Two-sided bounds on the π ionization energies of 3-cyanothiophene

3-Cyanothiophene, C₅H₃NS, is the planar ring S–CH–C(CN)–CH–CH, numbered 1 to 5 in that order, with C6–N7 on C3. The ring atoms lie on a circle in the yz plane, with z pointing from its centre to S1 and numbers increasing from +z towards +y, and outside bonds are radial. It has S1–C2 = 1.71, C2–C3 = 1.39, C3–C4 = 1.43, C4–C5 = 1.38, C5–S1 = 1.72, C3–C6 = 1.43, C6–N7 = 1.16 and C–H = 1.09 Å. Ĥ is the Coulomb Hamiltonian of 8 π electrons (48 more are frozen) in 7 orbitals: π₁² π₂² π₃² π₄² of Hartree–Fock (RHF) in cc-pVDZ, and the 3 virtual π combinations closest to the STO-3G space. Its rounded integrals define a finite-basis problem, not the continuum one. Energies are in eV, with totals counted from E(RHF) = −643.049 Eh. The Fock levels are π₁ −15.46 (23% on C3), π₂ −13.27, π₃ −9.96 (42% on S1), π₄ −9.64 (30% on C2), π₅ 4.55 (40% on C2), π₆ 6.95 (37% on C4) and π₇ 11.52 (34% on C6). Percentages are uncertified weights of orbitals on atoms and, below, of vectors in excitations i → a of the RHF determinant (only the largest are listed).

ψ is the lowest of 490 ¹A′ states (in Cs). Bound the vertical ionization energies I₁ ≤ I₂ ≤ …, counted within each symmetry, to ²A″ states of C₅H₃NS⁺ in the same orbitals, with trial spaces of up to n + 1 holes and n particles (1h, 2h1p, …) and sharp floors under higher levels. Bounds are rounded outwards. Widths are taken from the printed bounds; other table entries, intermediate steps and diagnostics use unrounded values.

As exceptions, the intervals for I + ε and comparisons between bounds come from the printed numbers. In the tables, the Ritz value θ₁ is an upper bound, and so is rounded up.

A converged Temple bound fixes ψ's energy at −1.9673. Counted from there, Ritz values θ_j are upper bounds on I_j. Let W be the Gram matrix of their residuals, with W₁₁ = σ₁². Let β_m be level m + 1, rounded down after an untimed diagonalization and proved by a Cholesky factorization, so that I_(m+1) ≥ β_m. If θ_m < β_m, the eigenvalues of the m×m matrix θ_j δ_jk − W_jk/√((β_m − θ_j)(β_m − θ_k)) are lower bounds on I₁ to I_m (Lehmann; Temple for m = 1).

²A″ has 784 states, beginning with 66% π₄ hole, 65% π₃ hole, 70% π₂ hole and 57% π₁ hole, and β₁ = 9.63, β₂ = 12.62 and β₃ = 13.90. The bare π₄ hole has θ = 9.638 + 1.967, and 25% of its variance is from 2h1p terms; its largest part is 6.2% π₂² π₄ → π₇². At 5h4p, θ₁ = 9.424, θ₂ = 9.640, W₁₁ = 0.1397, W₂₂ = 0.1389 and |W₁₂| = 0.01422. Temple gives I₁ ≥ 9.424 − 0.1397/(9.63 − 9.424) ≈ 8.74. For m = 2 the diagonal is 9.424 − 0.1397/3.196 = 9.38 and 9.640 − 0.1389/2.980 = 9.59, and the coupling 0.01422/√(3.196×2.980) = 0.00461, so I₁ ≥ 9.38 and I₂ ≥ 9.59.
space | size | ms | θ₁ | σ₁ | I₁ ≥ (m = 1) | I₁ ≥ (m = 2) | I₁ ≥ (m = 3) | I₂ without β₁ | I₃ without β₂
1h | 4 | 4 | 11.61 | 6.39 | – | −53.23 | – | [−28.36, 11.94] | ≤ 15.25
2h1p | 52 | 3 | 10.84 | 5.64 | – | −14.63 | – | [−6.94, 11.23] | ≤ 14.13
3h2p | 244 | 6 | 9.57 | 2.28 | −74.57 | 7.72 | 6.55 | [8.44, 9.79] | [8.61, 12.86]
4h3p | 540 | 24 | 9.48 | 1.52 | −5.41 | 8.59 | 8.77 | [9.18, 9.70] | [10.92, 12.69]
5h4p | 732 | 50 | 9.425 | 0.374 | 8.745 | 9.380 | 9.392 | [9.607, 9.641] | [12.50, 12.64]
6h5p | 780 | 67 | 9.4223 | 0.173 | 9.2789 | 9.4128 | 9.4155 | [9.6322, 9.6385] | [12.601, 12.629]
At 3h2p, m = 2 is 45 times as tight as Temple.

The best bounds, including those from β, compare with Koopmans' theorem (ε is the Fock level, as rounded) as follows, for the distinct tabulated levels enclosed to within 2 eV:
state | largest part | I | width/I | Koopmans' −ε | I + ε
1 ²A″ | 66% π₄ hole | [9.4155, 9.4223] | 0.072% | 9.64 | [−0.2245, −0.2177]
2 ²A″ | 65% π₃ hole | [9.6322, 9.6385] | 0.065% | 9.96 | [−0.3278, −0.3215]
3 ²A″ | 70% π₂ hole | [12.62, 12.629] | 0.071% | 13.27 | [−0.650, −0.641]